Bose–Bose mixture on the body-centred cubic lattice at filling 1 + 1

Each site of the infinite body-centred cubic lattice holds any number of bosons a and b, with n = n_a + n_b. A site has 8 neighbours.
H = −Σ_⟨ij⟩ K_ij + Σ u_i, with K_ij = a_i†a_j + b_i†b_j + h.c. and u = 8n_a(n_a − 1) + 8n_b(n_b − 1) + 8n_a n_b.
Bound e, the lowest energy per site at mean density ⟨n_a⟩ = 1 and ⟨n_b⟩ = 1.

Bounds and percentage ranges are rounded outwards (lower ends down, upper ends up). Gaps and other percentages come from the printed numbers.

Anderson's bound writes H as a sum of overlapping cluster Hamiltonians h, each at least its lowest level. A chemical potential handles the density: replacing u by v = u − 6.2n shifts e by −12.4. Each h conserves N = Σ n, so small N can be diagonalized (levels at or near the minimum are rounded down, to certified floors). For the tail of large N, h is bounded by a sum of one-site floors, since ±K_ij ≤ n_i + n_j, and minimizing over the composition gives u ≥ 6n² − 8n.
A bond has h = −K₁₂ + (1/8)(v₁ + v₂). On |ab, ab⟩, |a², b²⟩, |ab², a⟩, |a²b, b⟩, |a²b², 0⟩ (symmetrized) it is [−1.1, 0, −2, −2, 0; 0, 0.9, −√2, −√2, 0; −2, −√2, 0.9, 0, −√2; −2, −√2, 0, 0.9, −√2; 0, 0, −√2, −√2, 4.9]. For N = 0…5 the lowest levels, with their (N_a, N_b), are 0, −1.775 (1, 0), −3.112 (1, 1), −3.615 (2, 1), −3.6237 (2, 2), −2.642 (3, 2). For whole n the floor is 0.75n² − 2.775n ≥ n − 4.575 on each end, so h ≥ N − 9.15, which is at least −3.15 from N = 6 on. So e ≥ 12.4 + 4 × (−3.6237) ≥ −2.095.

Trial states bound e from above. The best Gutzwiller product of one-site states that was found has probabilities P(0), P(1), … ≈ 0.022, 0.245, 0.480, 0.218, 0.033, 0.002, <0.001, … with |⟨a⟩| = 0.90 and |⟨b⟩| = 0.90. From its unrounded amplitudes, on-site energy 14.5061 and hopping −12.9588 give e ≤ 1.548. Products of clusters of 2 sites, holding 1/8 of the bonds, give 1.527.

In the table, a cluster's bonds first have equal weights within a class, each with its share of its ends. Then each u, n_a, n_b and bond gets its own weight. The chemical potential is optimized for every entry. Sectors up to the listed N are certified one by one, on symmetric states, which hold the lowest level by Perron–Frobenius. Gaps from the reweighted bounds to 1.527 are relative to T = 13.0, the size of the hopping energy in the cluster product.
clusters | sites | N ≤ | states in the largest sector | e ≥ (equal) | e ≥ (reweighted) | gap | seconds
bonds | 2 | 18 | 50 | −2.095 | −2.095 | 28% | 0.5
pairs of adjacent bonds | 3 | 10 | 225 | −0.825 | −0.735 | 17% | 0.8
4-rings | 4, 4 | 12 | 952 | −0.241 | −0.241 | 14% | 3

For the 4-rings, leaving the weights of n, of u or of the bonds unoptimized gives −0.241, −0.241 or −0.241. With all weights free, also making equivalent sites agree on every P(n) up to n = 5 adds nothing visible. Thus −0.241 ≤ e ≤ 1.527, and the Gutzwiller bound is too high by 0.16% to 14% of T.

With the hopping scaled by s, using reweighted pairs of adjacent bonds:
s | e ≥ | Gutzwiller e ≤
1/4 | 7.410 | 8.001
1/2 | 5.486 | 7.193
3/4 | 2.600 | 4.638
5/4 | −4.283 | −1.793
3/2 | −7.950 | −5.281
2 | −15.481 | −12.523
As e is concave in s, the true hopping energy at s = 1 is at least (−15.481 − 1.527)/1 = −17.008 and at most (1.527 − 5.486)/0.5 = −7.918.